Weighted clusters for the transverse-field Ising ferromagnet on a 2/7-depleted simple cubic lattice, J = (−0.2, −1, −0.5, −0.2), h = 1

Spins 1/2 with Pauli matrices X, Y, Z sit on an infinite simple cubic lattice with 2/7 of its sites removed. Its 3D cell has five sites (A1, A2, B1, B2, C), and B2(1,0,0) is B2 shifted by (1,0,0) cells. Each cell's eleven bonds form four symmetry classes:
class 1, J₁ = −0.2: A1–B2, A1–B2(1,0,0), A2–B1, A2–B1(−1,0,0) (making chains)
class 2, J₂ = −1: A1–C, A1–C(1,0,0), A2–C(0,0,−1), A2–C(−1,0,−1) (making one-dimensional strands)
class 3, J₃ = −0.5: A1–B1, A2–B2 (making dimers)
class 4, J₄ = −0.2: B1–B2(0,−1,0) (making dimers)
H = Σ J ZᵢZⱼ − h Σ Xᵢ counts each bond once, with h = 1. Bound the ground-state energy per site, e.

Bounds are rounded outwards (lower ones down, upper ones up). Gaps and percentages come from the printed numbers.

Let z₁, z₂, z₃, z₄ be the means of ⟨ZZ⟩ over each class and x(A), x(B), x(C) those of ⟨X⟩ over each letter's sites. Then e = −0.16 z₁ − 0.8 z₂ − 0.2 z₃ − 0.04 z₄ − 0.4 x(A) − 0.4 x(B) − 0.2 x(C). A site's X term anticommutes with its half of its bonds, of norm 1.45 at an A site, 0.55 at a B site and 2 at a C site. Their squares add, so e ≥ −(2/5)√(1² + 1.45²) − (2/5)√(1² + 0.55²) − (1/5)√(1² + 2²) ≥ −1.6083.

Any state bounds e from above. These repeat a unit along the given cell vectors, perhaps with commuting or disjoint gates on top, so that interval arithmetic can evaluate them on the infinite lattice.
optimized unit | repeated by | e ≤
five unentangled spins | (1,0,0) (0,1,0) (0,0,1) | −1.4570
five spins with 11 commuting gates exp(−iθSᶻSᶻ), one a bond, in local axes | (1,0,0) (0,1,0) (0,0,1) | −1.4595
one 15-site cluster | (3,1,0) (1,0,1) (0,1,0) | −1.4587
one 15-site cluster joined by one 4-site, one 3-site and two 2-site gates | (3,1,0) (1,0,1) (0,1,0) | −1.4593

For Anderson's cluster bound, spread one cell's total couplings, −0.8 for z₁, −4 for z₂, −1 for z₃, −0.2 for z₄, −2 for x(A), −2 for x(B) and −1 for x(C), over the matching terms in a cluster, to make an operator W. Averaged over its symmetry copies, ⟨W⟩ = 5e in the ground state, so e ≥ λ/5 for its lowest eigenvalue λ. The weights can be tuned, and other terms added with weights that cancel over equivalent places, since neither changes that average. These are five of 38 clusters tried with tuned weights, each the best trade-off of bound and simplicity in its size range, except III, picked as a weaker contrast:
I, a class-3 bond with five of its seven neighbours and one further site: A1, B1, B2(0,−1,0), C, C(1,0,0), A2(1,0,1), A2, A2(1,0,0)
II, a class-3 bond with five of its seven neighbours and two further sites: A1, B1, B2(0,−1,0), A2, A2(1,0,0), C(0,0,−1), C, C(1,0,0), A2(1,0,1)
III, a class-4 bond with its six neighbours and two further sites: B1, B2(0,−1,0), A1, A2(0,−1,0), A2, A1(0,−1,0), A2(1,0,0), A1(−1,−1,0), C(0,−1,0), C(0,0,−1)
IV, C with its four neighbours and six further sites: C, A1, A1(−1,0,0), A2(0,0,1), A2(1,0,1), B2, B1(0,0,1), A2, A1(0,0,1), B1(0,1,0), B2(0,−1,1)
V, a class-3 bond with its seven neighbours and three further sites: A1, B1, B2(0,−1,0), A2, A2(1,0,0), C(0,0,−1), C, C(1,0,0), A2(1,0,1), B2, B2(1,0,0), A2(0,−1,0)

The table has certified lower bounds on e, with the number of free weights in brackets. The gap is from a row's best bound to the best trial state's energy, relative to that energy's magnitude, 1.4595.
cluster | sites | bonds by class | equal weights | tuned weights | added pair terms | added three-site terms | gap | seconds
I | 8 | 2+4+1+1 | −1.5743 | −1.4633 (4) | −1.4630 (6) | −1.4629 (13) | 0.23% | 0.2
II | 9 | 2+6+1+1 | −1.5222 | −1.4626 (6) | −1.4622 (13) | −1.4622 (34) | 0.18% | 0.7
III | 10 | 4+4+2+1 | −1.5005 | −1.4722 (1) | none free | none free | 0.87% | 0.3
IV | 11 | 4+4+2+2 | −1.5341 | −1.4640 (2) | none free | none free | 0.31% | 0.7
V | 12 | 4+6+4+1 | −1.5078 | −1.4615 (11) | −1.4609 (33) | not run | 0.096% | 5
On V, tuned weights close 96% of the gap from −1.5078 and added pair terms 1.2%. The 9 sites of II beat the 10 of III by 0.01.

Number the sites of I from 1 to 8. Each row's terms share its weight evenly.
for | terms | equal weight | mean in a ground state of that W | tuned weight
z₁ | 2–7, 2–8 | −0.8 | 0.460 | −0.8
z₂ | 1–4, 1–5 | −2 | 0.941 | −2.8
z₂ | 4–6, 5–6 | −2 | 0.929 | −1.2
z₃ | 1–2 | −1 | 0.767 | −1
z₄ | 2–3 | −0.2 | 0.150 | −0.2
x(A) | 1 | −0.5 | 0.213 | −1.4
x(A) | 6 | −0.5 | 0.275 | −0.4
x(A) | 7, 8 | −1 | 0.856 | −0.2
x(B) | 2 | −1 | 0.606 | −1.9
x(B) | 3 | −1 | 0.987 | −0.1
x(C) | 4, 5 | −1 | 0.272 | −1
Equal weights let x(A) be 0.213 on site 1 but 0.856 on the equivalent site 7. Tuning gives these two terms the weights −1.4 and −0.10, and both means become 0.397 in a mixture of the tuned W's lowest states. With these rounded weights, interval Cholesky factorization proves W ≥ −7.3196, so e ≥ −1.4640. The table's −1.4633 comes from a separate certificate, with the weights tuned to seven decimals.

The best lower bound is the table's entry for V with added pair terms, whose certificate isn't printed. So −1.4609 ≤ e ≤ −1.4595. Quantum Monte Carlo on 960 sites at temperature 1/10 gives an uncertified −1.4600 ± 0.0004.

Retuning cluster II, without added terms, at other values of h gives these bounds, beside some of its uncertified means:
h | e ≥ | x(A) | x(B) | x(C)
0.25 | −1.2172 | 0.09 | 0.22 | 0.06
0.5 | −1.2680 | 0.18 | 0.43 | 0.13
0.75 | −1.3505 | 0.28 | 0.60 | 0.20
1.25 | −1.6038 | 0.52 | 0.83 | 0.43
1.5 | −1.7756 | 0.66 | 0.90 | 0.59
2 | −2.1867 | 0.83 | 0.96 | 0.80
Used as a trial state at another h, the original ground state has energy e + (−0.4 x(A) − 0.4 x(B) − 0.2 x(C))(h − 1), which can't be below that row's bound. Since e ≤ −1.4595, h = 1.25 gives 0.4 x(A) + 0.4 x(B) + 0.2 x(C) ≤ (−1.6038 + 1.4595)/(−0.25) ≤ 0.578 and h = 0.75 gives 0.4 x(A) + 0.4 x(B) + 0.2 x(C) ≥ (−1.3505 + 1.4595)/0.25 ≥ 0.436.